Effective mass along ∇y from the ground state's density, in a centred rectangular lattice with plane group c2mm

In the infinite continuum, H = −∇² + (∇²√ρ)/√ρ has ground state √ρ, where

ρ = 1 + 0.3 C₁ − 0.3 C₂ − 0.3 C₃
C₁ = cos x cos y
C₂ = cos 2y
C₃ = cos 2x

The coordinates are the phases of the reciprocal basis vectors, in which ∇² = ∂x² + 0.75∂y². For small k along ∇y the lowest band is φ|k|². Bound φ = m/m*, which is also a mean-field condensate's superfluid fraction at this density.

Bounds are rounded outwards (lower ones down, upper ones up). Percentages come from the printed numbers.

For periodic u, the state √ρ exp(iκ(y + u)) has energy κ²J, where J = ⟨ρ|∇(y + u)|²⟩ is a mean over the cell. The best u is exact to order κ², so φ = min J/0.75. Subdivision and a term-by-term estimate prove 0.1 ≤ ρ ≤ 1.61, so φ ≥ 0.1. By Cauchy–Schwarz, any conserved current also gives a lower bound. A uniform one gives φ ≥ 1/⟨1/ρ⟩ ≥ 0.78, and straight streamlines (Leggett) the mean of each line's harmonic mean, φ ≥ 0.88. At fixed y, ρ averages to 1 − 0.3 cos 2y, so the best u(y) gives the harmonic mean of that, φ ≤ 0.954.

Any u has a residual r = ∇·ρ∇(y + u), and correcting it would lower J by exactly ⟨r (−∇·ρ∇)⁻¹ r⟩. Replacing ρ there by its extremes puts the minimum between J − R/0.1 and J − R/1.61, where R = ⟨r (−∇²)⁻¹ r⟩. These six waves are needed, with −∇²f = tf:

wave | t | mean square
f₁ = cos x sin y | 1.75 | 1/4
f₂ = sin 2y | 3 | 1/2
f₃ = cos 2x sin 2y | 7 | 1/4
f₄ = cos x sin 3y | 7.75 | 1/4
f₅ = cos 3x sin y | 9.75 | 1/4
f₆ = sin 4y | 12 | 1/2

∇y·∇C₁ = −0.75 f₁, ∇y·∇C₂ = −1.5 f₂ and ∇y·∇C₃ = 0. So u = 0 has r = −0.225 f₁ + 0.45 f₂ and R = 0.225²×(1/4)/1.75 + 0.45²×(1/2)/3 ≈ 0.04098, giving 0.453 ≤ φ ≤ 0.967, which gains nothing from below. Next vary u in f₁ and f₂.

−∇·(C₁∇f₁) = (3/8) f₂ + (7/8) f₃
−∇·(C₂∇f₁) = −(1/8) f₁ + (13/8) f₄
−∇·(C₃∇f₁) = −(1/8) f₁ + (15/8) f₅
−∇·(C₁∇f₂) = (3/4) f₁ + (9/4) f₄
−∇·(C₂∇f₂) = 3 f₆
−∇·(C₃∇f₂) = 3 f₃

With coefficients c₁ and c₂, J = 0.75 + 0.1125 c₁ − 0.45 c₂ + 0.45625 c₁² + 0.1125 c₁c₂ + 1.5 c₂². Near its minimum, u = −0.14 f₁ + 0.16 f₂ has J ≈ 0.7071 and
r = −0.0055 f₁ − 0.01425 f₂ + 0.18075 f₃ − 0.17625 f₄ − 0.07875 f₅ + 0.144 f₆.
Then R ≈ 0.00323 (its largest parts being 36% from f₃, 31% from f₄ and 27% from f₆), so 0.899 ≤ φ ≤ 0.941. The best u has the symmetry of ∇y·∇ρ, and all such waves up to a cutoff give:

symmetrized waves in u | J/0.75 ≤ | φ ≥ | φ ≤ | width/(1 − φ) | time
2 with t ≤ 3 | 0.943 | 0.901 | 0.941 | 62% | 0.9 ms
5 with t ≤ 9.75 | 0.939 | 0.919 | 0.938 | 30% | 0.9 ms
11 with t ≤ 25.75 | 0.9364 | 0.9341 | 0.9363 | 3.4% | 0.8 ms
25 with t ≤ 52 | 0.93596 | 0.93576 | 0.93595 | 0.30% | 0.9 ms
56 with t ≤ 121.75 | 0.9359145 | 0.9359059 | 0.9359139 | 0.012% | 1 ms
124 with t ≤ 271 | 0.93591238 | 0.93591227 | 0.93591237 | 0.00016% | 3 ms

So 1.06847610 ≤ m*/m ≤ 1.06847622. Second order in ρ − 1 gives 1 − 0.04098/0.75, which is provably too high, by about 15% of 1 − φ. Along ∇x, φ lies in [0.9279, 0.9280], so that direction is heavier.

Changing the modulation gives:

ρ | second order | certified φ
1 + 0.15 C₁ − 0.15 C₂ − 0.15 C₃ | 0.9863 | [0.9857, 0.9858]
1 − 0.15 C₁ + 0.15 C₂ + 0.15 C₃ | 0.9863 | [0.9864, 0.9865]
1 − 0.3 C₂ − 0.3 C₃ | 0.9550 | [0.9528, 0.9529]
1 + 0.3 C₁ − 0.3 C₃ | 0.9904 | [0.9902, 0.9903]
1 + 0.3 C₁ − 0.3 C₂ | 0.9454 | [0.9392, 0.9393]